Choosing moments to bound the energy of a seven-site cluster with 10 bonds in the Hubbard model

The seven sites have one orbital each, and the 10 bonds are 1–2–3–4–5–6, 1–3, 2–7, 3–5, 3–6 and 5–7. The Hamiltonian is H = −t Σ hᵢⱼ + Σ εᵢnᵢ + U Σ nᵢ↑nᵢ↓, where hᵢⱼ = Σσ (c†ᵢσ cⱼσ + h.c.) hops along a bond. Here t = 1 and U = 2, so energies are in units of t. The site energy εᵢ is −2 on site 2, and 0 elsewhere.

E₀ is the lowest energy of this finite lattice model with nine electrons. Which of 10 families of constraints raise a lower bound on it most cheaply?

Bounds are rounded outwards (lower ones down, upper ones up), and in the table of candidates, shares between 1.5% and 2% are rounded down. Unless stated otherwise, gaps and percentages come from the printed numbers.

The one-electron levels are −3.628, −1.953, −0.583, 0, 0.615, 1.754 and 1.796, so nine free electrons leave an open shell, with one in the orbital at 0.615, at a total of −11.71. With the interaction, the best determinant found gives E₀ ≤ −5.93939, and a Lanczos vector of spin 1/2 over 735 determinants gives E₀ ≤ −6.21454. Their difference, 0.27515, serves as the correlation energy.

A ground state chosen with total Sᶻ = ½ makes the matrix ⟨A†B⟩ positive semidefinite for A, B in any list of operators, and has ⟨A†(Σnᵢ − 9)⟩ = ⟨A†(Sᶻ − ½)⟩ = 0, so the least ⟨H⟩ under these conditions is a lower bound. The first list has 1, cᵢσ, nᵢ, nᵢ↑nᵢ↓, cᵢ↑cᵢ↓, the spins Sᵢ and their adjoints. Averaging over the symmetry (4↔6) leaves 223 unknown moments, and the bound is −7.66882. No state has the optimal moments found. They make site 5 empty, single and double with probabilities p₀ = 0.000, p₁ = 1.000 and p₂ = 0.000, for which Cauchy–Schwarz limits √(⟨h₃₅⟩² + ⟨h₄₅⟩² + ⟨h₅₆⟩² + ⟨h₅₇⟩²) to √(8p₁)(√p₀ + √p₂) = 0.00, yet they have √(0.570² + 0.838² + 0.838² + 1.364²) = 1.89.

At site 2 the equations of motion are
  [c₂↑, H] = −2c₂↑ − c₁↑ − c₃↑ − c₇↑ + 2n₂↓c₂↑,
  [n₂↓c₂↑, H] = −(n₂↓c₁↑ − S⁻₂c₁↓ + c†₁↓c₂↑c₂↓) − (n₂↓c₃↑ − S⁻₂c₃↓ + c†₃↓c₂↑c₂↓) − (n₂↓c₇↑ − S⁻₂c₇↓ + c†₇↓c₂↑c₂↓).
They suggest some of these 10 candidates, each taken together with adjoints, spin-rotated images and i ↔ j:
- Hubbard operators: nᵢ↓cᵢ↑ on the 7 sites
- spin-flip hops: c†ᵢ↑cⱼ↓ on the 10 bonds
- triplet pairs: cᵢ↑cⱼ↑ on the 10 bonds
- spin-dressed electrons: Sᶻᵢcⱼ↑ + S⁻ᵢcⱼ↓ on the 10 bonds
- pair-dressed holes: c†ⱼ↓cᵢ↑cᵢ↓ on the 10 bonds
- spin twists: Sᵢ×Sⱼ on the 10 bonds
- spin-dressed Hubbard operators: Sᶻᵢ(nⱼ↓ − ½)cⱼ↑ + S⁻ᵢ(nⱼ↑ − ½)cⱼ↓ on the 10 bonds
- distant spin dressings: Sᶻᵢcₖ↑ + S⁻ᵢcₖ↓ on the 11 pairs i, k two bonds apart
- two-site density matrices: ρ ⪰ 0 on the 10 bonds
- three-site density matrices: ρ ⪰ 0 on the 17 connected triples

Each round tries every candidate left. The table gives the share of the remaining gap that it closes, and in brackets the moments that it adds. Of those that close at least 2% and a third of the round's largest share, the best per added moment is kept. A row ends when its family is kept, and too large means over 3500 moments. Nothing tried in round 5 reaches 2%, so we stop there. Figures for sets whose bounds aren't printed use unrounded values.

candidate | round 1 | round 2 | round 3 | round 4 | round 5
Hubbard operators | 88% (94)
spin-flip hops | 10% (361) | 0% (329) | 1.8% (265) | 0.5% (221) | 0% (221)
triplet pairs | <0.1% (143) | 0% (127) | 0% (127) | 0% (127) | 0% (127)
spin-dressed electrons | <0.1% (433) | 66% (509)
pair-dressed holes | 44% (350) | 22% (454) | 26% (717) | 24% (933) | too large
spin twists | 0% (107) | 0% (107) | 0.1% (90) | 0.1% (62) | 0% (45)
spin-dressed Hubbard operators | 1% (496) | 26% (509) | 36% (684) | 42% (972)
distant spin dressings | <0.1% (432) | 29% (505) | 54% (861)
two-site density matrices | 34% (48) | 6% (0) | 4% (0) | 3% (0) | 1% (0)
three-site density matrices | 81% (2101) | 54% (2007) | 54% (1674) | 45% (1534) | too large

round | added | moments | largest block | seconds for the kept set | E₀ ≥ | gap/correlation energy
1 | Hubbard operators | 317 | 17 | 0.1 | −6.38892 | 63%
2 | spin-dressed electrons | 826 | 28 | 0.6 | −6.27301 | 21%
3 | distant spin dressings | 1687 | 43 | 3.3 | −6.24159 | 9.8%
4 | spin-dressed Hubbard operators | 2659 | 59 | 8.8 | −6.23031 | 5.7%

The spin-dressed electrons work together with the Hubbard operators: they raise the bound by under 0.001 in round 1, but by 0.11591 in round 2. Once the Hubbard operators are in, the gain from three-site density matrices falls from 1.177 to 0.095. Leaving one family out of the final set multiplies its gap by 81 (Hubbard operators), 5.8 (spin-dressed electrons), 2.4 (distant spin dressings) and 1.72 (spin-dressed Hubbard operators).

Here are some uncertified moments of the optima found, beside the symmetry-averaged trial state's. Spin correlations are left out where the energy needn't fix them yet.

moment | round 1 | round 2 | round 4 | trial state
⟨n₁⟩ | 1.180 | 1.192 | 1.188 | 1.189
⟨n₂⟩ | 1.667 | 1.675 | 1.673 | 1.674
⟨n₃⟩ | 1.047 | 1.021 | 1.020 | 1.019
⟨n₄⟩ | 1.370 | 1.379 | 1.379 | 1.378
⟨n₅⟩ | 1.111 | 1.085 | 1.085 | 1.084
⟨n₁↑n₁↓⟩ | 0.200 | 0.217 | 0.214 | 0.214
⟨n₂↑n₂↓⟩ | 0.671 | 0.685 | 0.685 | 0.687
⟨n₃↑n₃↓⟩ | 0.202 | 0.210 | 0.216 | 0.219
⟨n₄↑n₄↓⟩ | 0.403 | 0.416 | 0.421 | 0.421
⟨n₅↑n₅↓⟩ | 0.238 | 0.242 | 0.246 | 0.247
⟨h₁₂⟩ | 0.486 | 0.451 | 0.455 | 0.452
⟨h₁₃⟩ | 0.867 | 0.829 | 0.809 | 0.799
⟨h₂₃⟩ | 0.539 | 0.588 | 0.600 | 0.606
⟨h₂₇⟩ | 0.838 | 0.806 | 0.800 | 0.795
⟨h₃₄⟩ | 0.897 | 0.921 | 0.934 | 0.939
⟨S₁·S₂⟩ | – | 0.024 | 0.024 | 0.025
⟨S₁·S₃⟩ | – | −0.104 | −0.097 | −0.091
⟨S₂·S₃⟩ | – | −0.041 | −0.042 | −0.042
⟨S₂·S₇⟩ | – | −0.060 | −0.061 | −0.060

The mean occupations per one-electron orbital, each rounded on its own, are:

level | round 1 | round 2 | round 4 | trial state
−3.628 | 1.996 | 1.990 | 1.991 | 1.990
−1.953 | 1.993 | 1.985 | 1.985 | 1.986
−0.583 | 1.932 | 1.934 | 1.932 | 1.935
0.000 | 1.884 | 1.935 | 1.939 | 1.941
0.615 | 0.938 | 0.988 | 0.987 | 0.990
1.754 | 0.158 | 0.093 | 0.089 | 0.084
1.796 | 0.098 | 0.075 | 0.076 | 0.073

With the multipliers checked in interval arithmetic, the families kept give −6.23031 ≤ E₀ ≤ −6.21454. For other values of U, here is the bracket with the first list and Hubbard operators, and the share of it that one more family closes. Families that would need 1800 moments or more in the original model are left out.

U | −8 | −2 | 1 | 4 | 8 | 16
E₀ ≤ | −39.863 | −17.990 | −8.866 | −1.374 | 7.369 | 23.842
E₀ ≥ | −40.852 | −18.237 | −8.919 | −1.831 | 6.493 | 22.665
spin-flip hops | 3% | 0.2% | 0% | 0% | 0% | 0%
triplet pairs | 0% | 0% | 0% | 0% | 0% | 0%
spin-dressed electrons | 17% | 32% | 61% | 73% | 75% | 73%
pair-dressed holes | 33% | 36% | 27% | 14% | 8% | 3%
spin twists | 0% | 0% | 0% | 0% | 0% | 0%
spin-dressed Hubbard operators | 9% | 20% | 23% | 31% | 42% | 52%
distant spin dressings | 4% | 13% | 30% | 22% | 22% | 19%
two-site density matrices | 23% | 16% | 7% | 5% | 14% | 23%